Building Bazley's bound for ¹Σ⁺, ³Σ⁺ and ³Π in BeLiH⁶⁺ (line with spacings R and 2R, R = 1 bohr)

Two electrons move in the continuum around fixed nuclei: Be, Li and H lie on a line in that order, with spacings R and 2R, where R = 1. In atomic units Ĥ = h₁ + h₂ + 1/r₁₂, with h = −∇²/2 − 4/r_Be − 3/r_Li − 1/r_H. Energies omit the nuclear repulsion, 12/1 + 3/2 + 4/3 ≈ 14.833. The point group is C∞v, of whose rotations about the z axis only multiples of 45° are used to sort the states. In each of the sectors ¹Σ⁺ (totally symmetric), ³Σ⁺ and ³Π (transforming like x), the levels are E₀ ≤ E₁ ≤ …, with each multiplet counted once. Which configurations carry the lower bound on E₀?

Bounds are rounded outwards (lower ones down, upper ones up). Gaps and percentages come from the printed numbers.

The states of h below −2.44 are counted by the eigenvalues above 1 of its Birman–Schwinger kernel. Expanding that in 1518 Sturmians, with a bound on the rest, shows that eigenvalue number 15 is at most 0.953, so there are only 14: 6×σ + 3×π + δ. Gaussian orbitals |i⟩ approximate those, and 3×σ + 2×π more, marked °, allow for correlation. Bounds on their residuals prove h ≥ Σ eᵢ|i⟩⟨i| − 2.44(1 − P), where P projects on all 21. These are the main ones used below, with their radius about the centre of charge, their mean inverse distance from each kind of centre (which shows where they sit) and their e:

orbital | √⟨r²⟩ | ⟨1/r_Be⟩ | ⟨1/r_Li⟩ | ⟨1/r_H⟩ | e
1σ | 0.797 | 3.75 | 1.21 | 0.35 | −11.508
2σ | 0.631 | 1.42 | 3.00 | 0.48 | −8.523
1π | 1.12 | 1.14 | 1.02 | 0.38 | −4.918
3σ | 1.58 | 0.97 | 0.80 | 0.42 | −4.165
4σ | 1.4 | 1.00 | 0.97 | 0.63 | −3.849
5σ | 1.7 | 0.84 | 0.96 | 0.48 | −3.505
2π | 1.6 | 0.80 | 0.82 | 0.44 | −3.247
6σ | 2.3 | 0.56 | 0.65 | 1.11 | −2.648
3π | 2.3 | 0.58 | 0.58 | 0.34 | −2.557
7σ° | 1.4 | 2.03 | 1.57 | 0.38 | −1.825
4π° | 1.4 | 1.62 | 1.10 | 0.40 | −1.385
8σ° | 1.4 | 1.44 | 2.31 | 0.44 | −1.295
9σ° | 1.4 | 2.52 | 1.31 | 0.46 | −0.885
5π° | 1.6 | 1.10 | 1.31 | 0.38 | −0.704

Without repulsion a configuration has its bare energy, the sum of its e. A state with an electron outside P is only known to lie above −11.508 − 2.44 = −13.948, a ceiling on every bound from these orbitals. Bazley's projection restores part of the repulsion: by Cauchy–Schwarz, 1/r₁₂ is at least the operator that is (Q r₁₂ Q)⁻¹ on a set Q of configurations and 0 elsewhere, so that replacement lowers every level. A bound is set either by an eigenvalue of the matrix inside Q or by something left outside. Q starts from the lowest configuration. Each later step adds the lowest one outside if that holds the bound down, and otherwise the one that gains most at that step. The first few give a certificate: with their bare energies D on a diagonal and a rounded matrix M ≥ Q r₁₂ Q, completing squares in D + M⁻¹ − x leaves as many negative ones as there are eigenvalues below x. That is done with the exact M⁻¹ and shown rounded, without terms under 0.0005, and rounding M and x can leave it a little below the table's row for the same configurations. The conclusions use each table's last row, and not these short certificates.

¹Σ⁺ has 9·10/2 (σ⊗σ) + 5·6/2 (π⊗π) + 1·2/2 (δ⊗δ) = 61 configurations. From above, 256 correlated Gaussians give −20.9175, which leaves 2.0985 to recover from bare (1σ)².

added to Q | its bare energy | bound set by | E₀ ≥ | recovered
(1σ)² | −11.508 − 11.508 = −23.016 | Q's matrix | −21.350 | 79.4%
1σ 2σ | −11.508 − 8.523 = −20.031 | Q's matrix | −21.303 | 81.6%
1σ 3σ | −11.508 − 4.165 = −15.673 | Q's matrix | −21.279 | 82.8%
1σ 7σ° | −11.508 − 1.825 = −13.333 | Q's matrix | −21.243 | 84.5%
1σ 4σ | −11.508 − 3.849 = −15.357 | Q's matrix | −21.224 | 85.4%
1σ 9σ° | −11.508 − 0.885 = −12.393 | Q's matrix | −21.203 | 86.4%
(2σ)² | −8.523 − 8.523 = −17.046 | Q's matrix | −21.181 | 87.4%
all 61 |  | Q's matrix | −21.079 | 92.3%

For the first three, with x = −21.282:

rows of M | rows of M⁻¹, to four decimals | diagonal of D + M⁻¹ − x
0.601  −0.167  −0.128 | 1.7772  0.3087  0.1294 | 0.0432
−0.167  0.909  0.125 | 0.3087  1.1668  −0.0728 | 2.4178
−0.128  0.125  1.460 | 0.1294  −0.0728  0.7025 | 6.3115

The quadratic form is about 6.312(v₃ + 0.020v₁ − 0.012v₂)² + 2.417(v₂ + 0.128v₁)² + 0.0008v₁². Outside Q nothing is below (2σ)² at −17.046, so E₀ ≥ −21.282, against the table's −21.279.

³Σ⁺ has 9·8/2 (σ⊗σ) + 5·4/2 (π⊗π) = 46 configurations. From above, 256 correlated Gaussians give −19.0269, which leaves 1.0041 to recover from bare 1σ 2σ.

added to Q | its bare energy | bound set by | E₀ ≥ | recovered
1σ 2σ | −11.508 − 8.523 = −20.031 | Q's matrix | −19.122 | 90.5%
2σ 3σ | −8.523 − 4.165 = −12.688 | Q's matrix | −19.111 | 91.6%
1σ 4σ | −11.508 − 3.849 = −15.357 | Q's matrix | −19.104 | 92.3%
1σ 9σ° | −11.508 − 0.885 = −12.393 | Q's matrix | −19.095 | 93.2%
1σ 6σ | −11.508 − 2.648 = −14.156 | Q's matrix | −19.086 | 94.1%
2σ 8σ° | −8.523 − 1.295 = −9.818 | Q's matrix | −19.079 | 94.8%
2σ 5σ | −8.523 − 3.505 = −12.028 | Q's matrix | −19.072 | 95.5%
all 46 |  | Q's matrix | −19.042 | 98.5%

For the first three, with x = −19.105:

rows of M | rows of M⁻¹, to four decimals | diagonal of D + M⁻¹ − x
1.100  −0.151  −0.131 | 0.9288  0.0819  0.0713 | 0.0028
−0.151  1.633  0.092 | 0.0819  0.6216  −0.0290 | 7.0386
−0.131  0.092  1.601 | 0.0713  −0.0290  0.6321 | 4.3801

The quadratic form is about 7.039(v₂ + 0.012v₁ − 0.004v₃)² + 4.380(v₃ + 0.016v₁)² + 0.0007v₁². Outside Q nothing is below 1σ 3σ at −15.673, so E₀ ≥ −19.105, against the table's −19.104.

³Π has 9·5 (σ⊗π) + 5·1 (π⊗δ) = 50 configurations. From above, 256 correlated Gaussians give −15.4549, which leaves 0.9711 to recover from bare 1σ 1π.

added to Q | its bare energy | bound set by | E₀ ≥ | recovered
1σ 1π | −11.508 − 4.918 = −16.426 | Q's matrix | −15.566 | 88.6%
1σ 3π | −11.508 − 2.557 = −14.065 | Q's matrix | −15.548 | 90.4%
1σ 5π° | −11.508 − 0.704 = −12.212 | Q's matrix | −15.534 | 91.9%
1π 3σ | −4.918 − 4.165 = −9.083 | Q's matrix | −15.527 | 92.6%
1σ 4π° | −11.508 − 1.385 = −12.893 | Q's matrix | −15.520 | 93.3%
1σ 2π | −11.508 − 3.247 = −14.755 | Q's matrix | −15.512 | 94.1%
2σ 2π | −8.523 − 3.247 = −11.770 | Q's matrix | −15.507 | 94.6%
all 50 |  | Q's matrix | −15.478 | 97.6%

For the first three, with x = −15.535:

rows of M | rows of M⁻¹, to four decimals | diagonal of D + M⁻¹ − x
1.163  −0.258  −0.128 | 0.9043  0.1362  0.1292 | 0.0133
−0.258  2.214  −0.528 | 0.1362  0.5151  0.1993 | 1.9851
−0.128  −0.528  1.452 | 0.1292  0.1993  0.7726 | 4.0956

The quadratic form is about 4.096(v₃ + 0.032v₁ + 0.049v₂)² + 1.975(v₂ + 0.066v₁)² + 0.0007v₁². Outside Q nothing is below 1σ 2π at −14.755, so E₀ ≥ −15.535, against the table's −15.534.

Taking out of the full Q every configuration with an orbital of one symmetry lowers the bounds by:

orbitals | ¹Σ⁺ | ³Σ⁺ | ³Π
σ | 1.937 (to bare (1σ)²) | 0.989 (to bare 1σ 2σ) | 0.948 (to bare 1σ 1π)
π | 0.041 | 0.006 | 0.948 (to bare 1σ 1π)
δ | under 0.001 | unused | 0.004

The full bounds took 10 s. In the vector that attains each (uncertified), the slack comes from the projected repulsion and from replacing h by e. Those two parts reach from the unrounded bound up to that vector's own true energy, and so need not add up to the gap to the Gaussians' upper bound. That gap is also given relative to the ionization energy (the ion's ground energy, from a separate trial function, less this level's upper bound: −11.507 + 20.917 = 9.410 for ¹Σ⁺, −11.507 + 19.026 = 7.519 for ³Σ⁺, −11.507 + 15.454 = 3.947 for ³Π).

sector | leading weights | true − projected repulsion | ⟨h₁ + h₂⟩ − bare | gap
¹Σ⁺ | (1σ)² 0.967, 1σ 2σ 0.026, (2σ)² 0.0018 | 1.9819 − 1.8083 = 0.1736 | 0.0083 | 0.1615 (1.7%)
³Σ⁺ | 1σ 2σ 0.998, 1σ 4σ 0.00052 | 0.9882 − 0.9758 = 0.0124 | 0.0039 | 0.0151 (0.20%)
³Π | 1σ 1π 0.985, 1σ 2π 0.0064, 1σ 3π 0.0055 | 0.9324 − 0.9106 = 0.0218 | 0.0070 | 0.0231 (0.59%)